An image state above a dielectric film

A film of thickness d = 2 and permittivity 11/9 lies on a substrate of permittivity 11/3, so v = 0.025/z + 0.12375Σ (−0.05)ⁿ⁻¹/(z + 2n) over n ≥ 1. In atomic units H = −½ d²/dz² + V on the continuum z > 0, with a hard wall at 0 and V = −v. Enclose E, the second level.

Bounds are rounded outwards (lower ones down, upper ones up), and coefficients so as to raise the parabola. Gaps and percentages come from the printed numbers.

Near 0, v ≈ 0.025/z + 0.06038, and far out v ≈ (1/7)/z − (11/49)/z². Since V ≥ −(1/7)/z, the Coulomb level with one node, n = 2, gives E ≥ −(1/7)²/(2·2²) = −1/392. V is concave in z², so it lies below the parabola −0.002326 + 0.00000009467z² that touches at z = 90. Its frequency is ω = √0.00000018934, so E ≤ −0.002326 + 3.5ω ≤ −0.000803.

Some values, each from the unrounded v:
z | z·v | V | parabola
2 | 0.0849 | −0.0424 | −0.00233
5 | 0.110 | −0.0220 | −0.00232
10 | 0.124 | −0.0124 | −0.00232
30 | 0.136 | −0.00453 | −0.00224
40 | 0.137 | −0.00344 | −0.00217
50 | 0.139 | −0.00277 | −0.00209
80 | 0.140 | −0.00175 | −0.00172
100 | 0.141 | −0.00141 | −0.00138
300 | 0.142 | −4.74e-4 | 0.00619

Temple's E ≥ ⟨H⟩ − variance/(ρ − ⟨H⟩) needs a floor ρ under all but two levels. Counting nodes in a staircase below V gives ρ = −0.001.

Lehmann's and Ritz's bounds from z (1 + (α − 0.025)z)exp(−αz), with a geometric sequence of α chosen afresh in each row. The moments (uncertified) are Ritz's, and the variance is that of the mixture with the highest Temple bound. Gaps are relative to the binding at the best upper bound.
functions | first α | ratio | ⟨z⟩ | ⟨v⟩ | variance | lower | upper | gap/binding | seconds, given the α
2 | 0.046 | 3 | 52.4 | 0.00384 | 2.1e-7 | −0.00223 | −0.00201 | 0.11 | 0.01
3 | 0.039 | 3 | 61.0 | 0.00317 | 6.2e-8 | −0.002041 | −0.001977 | 0.032 | 0.01
4 | 0.05 | 2 | 54.2 | 0.00359 | 1.6e-8 | −0.002037 | −0.002023 | 0.0069 | 0.01
6 | 0.06 | 1.5 | 51.2 | 0.00376 | 5.3e-10 | −0.00203192 | −0.00203141 | 2.5e-4 | 0.02
9 | 0.04 | 1.5 | 51.2 | 0.00376 | 8.9e-11 | −0.0020314214 | −0.0020314115 | 4.9e-6 | 0.02
13 | 0.05 | 1.3 | 51.2 | 0.00376 | 6.2e-12 | −0.00203141511 | −0.00203141435 | 3.7e-7 | 0.03

So −0.00203141511 ≤ E ≤ −0.00203141435. Half of the variance comes from z < 6.4 with two functions, and from z < 130 with 13. Relative to the binding energy, the earlier lower bound falls short of the best upper one by 26% (Coulomb). The state is bound by about 55.3 meV, 2.7 nm above the wall on average.

Varying d:
d | parabola | lower | upper
0.7 | −0.000821 | −0.0022923 | −0.0022922
1.4 | −0.000811 | −0.0021342 | −0.0021339
2 | −0.000803 | −0.0020315 | −0.0020314
2.8 | −0.000793 | −0.0019220 | −0.0019218
5.6 | −0.000758 | −0.0016632 | −0.0016631